Weighted cluster bounds for the periodic Anderson model on the zigzag ladder at n = 3

Spin-½ electrons move on an infinite one-dimensional lattice. Each site i also has a second orbital, labelled i′. The bonds are of two types:
  α (first neighbours): j–(j+1)
  β (second neighbours): j–(j+2)
Each site has four bonds.

  H = −Σ_bonds t T_ij + Σ_sites [U₂ d_i′ − v T_ii′],

with T_ij = Σ_σ (c†_iσ c_jσ + h.c.), n_i = n_i↑ + n_i↓ and d_i = n_i↑ n_i↓. Here t = 1, U₂ = 2 and v = 0.75. There are n = 3 electrons per site, and e is the ground-state energy per site. How well do clusters of 2 to 4 sites, and stars, bound e from below?

Bounds are rounded outwards (lower ones down, upper ones up), and levels are rounded down unless marked “about”. Unless stated otherwise, gaps and percentages come from the printed numbers.

Single bonds. Sharing each site's terms equally among its bonds writes H − μ Σ (n_i + n_i′), with μ = 3, as a sum of two-site operators h.
  α, 1 per cell: h = −T_12 − 0.1875(T_11′ + T_22′) + 0.5(d_1′ + d_2′) − 0.75(n_1 + n_1′ + n_2 + n_2′). With N = 0 to 8 electrons the lowest levels are 0, −1.25 − 0.0625√73 ≥ −1.7841, −3.5678, −4.3466, −5.0672, −5.3826, −5.6233, −5.3125 and −5.
  β, 1 per cell: the same h as α.
A cell has ⟨Σ (n_i + n_i′)⟩ = 3, so e ≥ −5.6233 − 5.6233 + 3 × 3 = −2.2466.

Stars. Give each site its own terms, with μ = 1.8, and half of each of its bonds. Its neighbours then enter through a single orbital 2, with hopping ½√(Σt²).
  Σt² = 4 × 1², so h = −T_12 − 0.75 T_11′ + 2 d_1′ − 1.8(n_1 + n_1′), with lowest levels 0, −2.7533, −5.3813, −6.5204, −6.5148, −5.9103 and −5.2 for N = 0 to 6.
So e ≥ −6.5204 + 1.8 × 3 = −1.1204.

Upper bounds come from trial states. Uncorrelated sites, filled at random so as to minimize just the on-site terms, have energy −0.25. A Hartree–Fock state in a quadrupled cell (local spins up to 0.27 per orbital, hardly any net spin) gives e ≤ −0.5049. Matrix-product states of bond dimension 16, 40 and 100 give e ≤ −0.4695, −0.5111 and −0.5280. A gap is the distance from a lower bound to −0.5280, relative to the energy −0.25 + 0.5280 = 0.2780 gained over the uncorrelated sites.

Anderson's clusters. Averaging a ground state over the lattice's symmetries keeps its energy and gives equivalent terms equal means. So if a cluster operator h has the same total coefficient, for each type of term, as one cell of H − μ Σ (n_i + n_i′), then e − 3μ = ⟨h⟩, which is at least the lowest level λ of h over all sectors of particle number and Sᶻ. Each bound has its own best μ, and a cluster's means refer to a mixture of the lowest states of h with the right density. The table gives the lower bound on e when each total is shared equally, and when the shares are optimized.
row | sites | shape | bonds | largest sector | equal weights | optimized | gap | seconds
(a) | 0 1 2 | triangle | 2α 1β | 400 | −1.0613 | −0.8451 | 114% | 0.5
(b) | 0 1 2 3 | two triangles | 3α 2β | 4900 | −0.8381 | −0.8139 | 103% | 7

Number the sites as listed, from 1. Row (a) has bonds α 12 23, β 13. In its certificate, at μ = 2.79, h is the sum over rows of the coefficient times the average of the operators.
operators | equal share | mean at equal shares (uncertified) | optimized coefficient, rounded
T_ii′, total −0.75:
  T_11′, T_33′ | 2/3 | 0.85 | −0.74
  T_22′ | 1/3 | 0.72 | −0.01
d_i′, total 2:
  d_1′, d_3′ | 2/3 | 0.76 | 2
  d_2′ | 1/3 | 0.34 | 0
n_i, total −2.79:
  n_1, n_3 | 2/3 | 1.17 | −2.53
  n_2 | 1/3 | 1.80 | −0.26
n_i′, total −2.79:
  n_1′, n_3′ | 2/3 | 1.76 | −2.77
  n_2′ | 1/3 | 1.34 | −0.02
The terms that leave no choice add −(T_12 + T_23)/2 − T_13.
With 0, 1, 2, … electrons the lowest levels are about 0.00, −2.59, −5.18, −6.66, −7.98, −8.69, −9.16, −9.186, −9.211, −9.216, −9.220, −9.210, −9.16. The proved minimum gives e ≥ −9.2204 + 2.79 × 3 = −0.8504. A separate certificate, not shown, has less rounded coefficients, and its own minimum over all particle numbers gives −0.8451. Equal weights let ⟨n_2⟩ exceed ⟨n_1⟩ by 0.63, and the optimum brings both to about 1.37.

Reweighting (a) gains 0.2162, or 41% of its gap at equal weights. By the unrounded bounds of separate runs, reweighting only n_i with n_i′ gives 97% of that gain, only d_i′ gives 8% and only T_ii′ gives 2%. Reweighting all but n_i with n_i′ gives 59%, all but d_i′ gives 97% and all but T_ii′ gives 97%.

The gap 0.3171 of (a) splits among the terms of H by the difference of their uncertified means:
term | coefficient per site | mean in the bound | in the best trial state | part of the gap
T_ii′ | −0.75 | 0.9419 | 0.8760 | 0.049
T_ij on α bonds | −1 | 0.3186 | 0.2493 | 0.069
T_ij on β bonds | −1 | 1.1026 | 0.5009 | 0.602
d_i′ | 2 | 0.6413 | 0.4396 | −0.403

Result: −0.8139 ≤ e ≤ −0.5280, a gap of 103%. The lower bound comes from row (b), by a separate certificate that is not shown. The best mean-field energy found, −0.5049, is too high by 0.0231 to 0.3090.